Ten quantum particles joined as two 3-cliques linked through 4 particles: bounds from springs

Ten distinguishable particles of mass 1 move in the three-dimensional continuum at zero total momentum. They are bonded along 1–2, 1–3, 2–3, 3–4, 4–5, 5–6, 6–7, 7–8, 8–9, 8–10, 9–10, and H = Σpᵢ²/2mᵢ + Σ_bonds v(r), with ħ = 1. Bound the ground-state energy E for v = ln r and v = r.

Bounds are rounded outwards (lower ones down, upper ones up), and the constants in their formulas in the safe direction. Percentages come from the printed numbers.

If the kinetic energy is at least Σap², with each p conjugate to its bond, then E is at least the sum of the lowest levels e(a) of ap² + v. The naive split divides each particle's 1/2m equally among its bonds. Any springs kr²/2 on the bonds give a split that wastes nothing: if their ground state has ⟨r²⟩ = (3/2)D on a bond, then a = kD²/2 and p = Σₗ⟨rₗ·r⟩pₗ/⟨r²⟩ (optimized Hall–Post). In the tables D, a and e are rounded down in turn, and sums count each bond of a row. For k = 1 the normal modes' z = ω² solve (z − 3)²(z³ − 7z² + 13z − 5)(z⁴ − 9z³ + 25z² − 21z + 2) = 0, and are 0.109, 0.519, 1.30, 2.31, 3, 3, 3.32, 4.17, 4.28, so Σω = ΣD ≈ 13.1.
bonds | naive a | D | a
1–2, 9–10 | 1/4 + 1/4 = 1/2 | 1.154700 | 0.666666
1–3, 2–3, 8–9, 8–10 | 1/4 + 1/6 = 5/12 | 1.116966 | 0.623806
3–4, 7–8 | 1/6 + 1/4 = 5/12 | 1.249477 | 0.780596
4–5, 6–7 | 1/4 + 1/4 = 1/2 | 1.275669 | 0.813665
5–6 | 1/4 + 1/4 = 1/2 | 1.276915 | 0.815255

For v = ln r, scaling gives e(a) ≥ 1.04433 + (ln a)/2. The best springs obey k ∝ 1/D, solved by iteration (0.1 s) and rounded.
bond | naive e | e at k = 1 | tuned k | D | a | e
1–2 (×2) | 0.6977 | 0.84159 | 0.96 | 1.17041 | 0.65753 | 0.83469
1–3 (×4) | 0.6065 | 0.80837 | 1 | 1.12551 | 0.63338 | 0.81598
3–4 (×2) | 0.6065 | 0.92048 | 0.82 | 1.37270 | 0.77256 | 0.91530
4–5 (×2) | 0.6977 | 0.94122 | 0.78 | 1.44112 | 0.80996 | 0.93894
5–6 | 0.6977 | 0.94220 | 0.78 | 1.44491 | 0.81422 | 0.94156
Summing over bonds gives E ≥ 7.1275 (naive), 9.58226 (k = 1) and 9.58334 (tuned k). Parabolas α + 0.351 kr²/2 that touch v lie above it, so envelope theory gives Σα + (3/2)Σω ≤ 0.8703 + 18.5635 × √0.351, and E ≤ 11.8683. A Gaussian with variances sD has ⟨H⟩ ≤ 4.6409/s + 5.5 ln s + 5.2731, so E ≤ 9.8390 at s = 0.844. Write it as exp(−ρ²/4s). Any function of this hyperradius ρ sees at most −0.68755∇² + 11 ln ρ − 12.647 in 27 dimensions, the operator that reproduces those terms, so E ≤ 9.8057.
Thus 9.58334 ≤ E ≤ 9.8057. Relative to ⟨T⟩ = 5.5, the three splits fall short by 49%, 4.1% and 4.0%, and the envelope misses by 38%. Tuning the springs closes under 1% of the gap left at k = 1.

For v = r, scaling gives e(a) ≥ 2.3381 a^(1/3). The best springs obey k ∝ 1/√D, solved by iteration (0.1 s) and rounded.
bond | naive e | e at k = 1 | tuned k | D | a | e
1–2 (×2) | 1.855 | 2.04251 | 0.98 | 1.162476 | 0.662161 | 2.03790
1–3 (×4) | 1.746 | 1.99777 | 1 | 1.120636 | 0.627912 | 2.00214
3–4 (×2) | 1.746 | 2.15280 | 0.93 | 1.292870 | 0.777253 | 2.14972
4–5 (×2) | 1.855 | 2.18278 | 0.92 | 1.329212 | 0.812730 | 2.18195
5–6 | 1.855 | 2.18420 | 0.92 | 1.331051 | 0.814980 | 2.18396
Summing over bonds gives E ≥ 19.751 (naive), 22.93146 (k = 1) and 22.93166 (tuned k). Parabolas α + 0.707 kr²/2 that touch v lie above it, so envelope theory gives Σα + (3/2)Σω ≤ 8.100 + 19.255 × √0.707, and E ≤ 24.291. A Gaussian with variances sD has ⟨H⟩ ≤ 4.8136/s + 19.348 √s, so E ≤ 22.998 at s = 0.628. Functions of its hyperradius see at most −0.71313∇² + 3.7582 ρ in 27 dimensions, so E ≤ 22.989.
Thus 22.93166 ≤ E ≤ 22.989. Relative to the best upper bound, the three splits fall short by 14%, 0.25% and 0.25%, and the envelope misses by 5.7%. Tuning the springs closes under 1% of the gap left at k = 1.